One electron on the bare nuclei of C₂H₅FO (SMILES COCF)

The 9 nuclei of C₂H₅FO are fixed by this idealized Z-matrix, in bohr and degrees:
C1
O2 C1 2.7
C3 O2 2.7 C1 111
F4 C3 2.55 O2 108 C1 −60
H5 C1 2.05 O2 108 C3 180
H6 C1 2.05 O2 111 C3 65
H7 C1 2.05 O2 111 C3 −60
H8 C3 2.05 O2 109 C1 180
H9 C3 2.05 O2 111 C1 60
One nonrelativistic electron in ℝ³ has H = −½Δ − Σ Zᵢ/rᵢ in atomic units. We enclose the deepest levels of this ion, C₂H₅FO³³⁺.

Bounds are rounded outwards (lower ones down, upper ones up). Percentages come from the printed numbers.

Near a nucleus Z, the other 8 attract by Φ + U₁ + U₂ + …, where the multipole Uₗ has the angular mean square (Mₗrˡ)²/(2l+1), so M₁ is the field. Its 1s level should be near e = −Z²/2 − Φ. Distances are shown rounded, but all sums use them unrounded.
C1: Φ = 8/2.7 + 6/4.45 + 9/5.10 + 3×1/2.05 + 1/6.22 + 1/4.96 ≈ 7.903, so e ≈ −25.903. The fields, 1.1 from O2, 0.35 from F4, 0.30 from C3, 0.24 from H5 and 4 more, combine to M₁ = 1.42; M₂ = 0.350 and M₃ = 0.245.
O2: Φ = 2×6/2.7 + 9/4.25 + 1/3.86 + 3×1/3.93 + 1/3.89 ≈ 7.842, so e ≈ −39.842. The fields, 0.82 from C1, 0.82 from C3, 0.50 from F4, 0.067 from H5 and 4 more, combine to M₁ = 1.46; M₂ = 0.409 and M₃ = 0.200.
C3: Φ = 6/4.45 + 8/2.7 + 9/2.55 + 1/6.20 + 1/5.03 + 1/4.96 + 2×1/2.05 ≈ 9.378, so e ≈ −27.378. The fields, 1.4 from F4, 1.1 from O2, 0.30 from C1, 0.24 from H8 and 4 more, combine to M₁ = 1.48; M₂ = 0.414 and M₃ = 0.369.
F4: Φ = 6/5.10 + 8/4.25 + 6/2.55 + 1/6.94 + 1/4.59 + 1/5.85 + 1/3.79 + 1/3.77 ≈ 6.476, so e ≈ −46.976. The fields, 0.92 from C3, 0.44 from O2, 0.23 from C1, 0.070 from H9 and 4 more, combine to M₁ = 1.62; M₂ = 0.438 and M₃ = 0.144.

Cutting space into disjoint balls and their exterior, with Neumann conditions, lowers every level. For a nucleus alone in a ball of radius d, the slopes of hydrogen's regular s and p solutions at Zd give floors, in units of Z²: F (d = 1.2) has its first two levels above −0.501×81 and −0.136×81; O (d = 0.7) has its first two levels above −0.503×64 and −0.181×64; C (d = 0.9) has its first two levels above −0.504×36 and −0.183×36; H (d = 0.6) has no level under −2.557. In O2's ball the others attract by at most Σ Z/(distance − 0.7) ≈ 2×6/2 + 9/3.55 + 1/3.16 + 3×1/3.23 + 1/3.19, which rounds up to 10.1. The exterior's potential is harmonic, so it is lowest on some ball's surface. For each ball, here are that attraction, the floors under its first two levels, and the floor under the potential on its surface.
ball | others | first | second | surface
C1 | 11.4 | −29.6 | −18.0 | −18.1
O2 | 10.1 | −42.3 | −21.7 | −21.6
C3 | 14.1 | −32.3 | −20.7 | −20.8
F4 | 10.1 | −50.7 | −21.2 | −17.6
H9 (the worst H) | 11.8 | −14.4 | – | −13.5
So at most 4 levels lie under ρ = −21.7, set by O2's second level, and the ground energy is at least −50.7, against −578 for the united atom.

With that count, Temple's lower bound lies about σ²/(−21.7 − e) under the energy of a trial function with variance σ². A plain 1s has σ² ≈ M₁²/Z² + 9M₂²/2Z⁴ + 45M₃²/Z⁶. The factor 1 + Σ Uₗ(1/(lZ²) + r/((l+1)Z)), over l ≤ L, cancels those multipoles and gains about 9M₁²/4Z⁴ + 15M₂²/2Z⁶ + 525M₃²/8Z⁸.
C1: σ² ≈ 1.42²/36 + 0.350²/288 + 0.245²/1037 ≈ 0.056, and with every remainder bounded it is at most 0.058, costing 0.058/4.20 = 0.014. Polarizing gains 0.0035 + 2.0×10⁻⁵ + 2.3×10⁻⁶, and leaves σ² ≤ 0.00093, 0.00022, 0.00014 for L = 1, 2, 3.
O2: σ² ≈ 1.46²/64 + 0.409²/910 + 0.200²/5825 ≈ 0.033, and with every remainder bounded it is at most 0.034, costing 0.034/18.1 = 0.0019. Polarizing gains 0.0012 + 4.8×10⁻⁶ + 1.6×10⁻⁷, and leaves σ² ≤ 0.00021, 1.9×10⁻⁵, 1.1×10⁻⁵ for L = 1, 2, 3.
C3: σ² ≈ 1.48²/36 + 0.414²/288 + 0.369²/1037 ≈ 0.062, and with every remainder bounded it is at most 0.063, costing 0.063/5.68 = 0.011. Polarizing gains 0.0038 + 2.8×10⁻⁵ + 5.3×10⁻⁶, and leaves σ² ≤ 0.0011, 0.00034, 0.00016 for L = 1, 2, 3.
F4: σ² ≈ 1.62²/81 + 0.438²/1458 + 0.144²/11810 ≈ 0.033, and with every remainder bounded it is at most 0.033, costing 0.033/25.3 = 0.0013. Polarizing gains 0.00090 + 2.7×10⁻⁶ + 3.2×10⁻⁸, and leaves σ² ≤ 0.00018, 8.6×10⁻⁶, 6.3×10⁻⁶ for L = 1, 2, 3.

Lehmann's method treats the 4 functions together: if (H−λ)(H−ρ) is negative on the span of m of them, m levels lie between λ and ρ. Terms between sites are bounded by Cauchy–Schwarz. This and Ritz's upper bounds take 0.5 s of interval arithmetic. The table has each level's enclosure without polarization, its widths before rounding as L grows, and the best enclosure.
level | near | L=0 | widths at L=1, 2, 3 | best | width/Φ
1 | F4 | [−46.9771, −46.9757] | 7×10⁻⁶, 3×10⁻⁷, 2×10⁻⁷ | [−46.9766584, −46.9766581] | 5×10⁻⁶%
2 | O2 | [−39.8442, −39.8422] | 1×10⁻⁵, 1×10⁻⁶, 5×10⁻⁷ | [−39.8434501, −39.8434495] | 8×10⁻⁶%
3 | C3 | [−27.389, −27.377] | 0.0002, 6×10⁻⁵, 3×10⁻⁵ | [−27.38177, −27.38174] | 0.0003%
4 | C1 | [−25.917, −25.903] | 0.0002, 5×10⁻⁵, 3×10⁻⁵ | [−25.90663, −25.90659] | 0.0005%

The C levels spread over at least 1.47, from C3 up to C1. To more digits C3's e is in [−27.3778843, −27.3778842], so level 3 lies between 0.00385 and 0.00389 below it. The balls' −50.7 was 7.9% too low.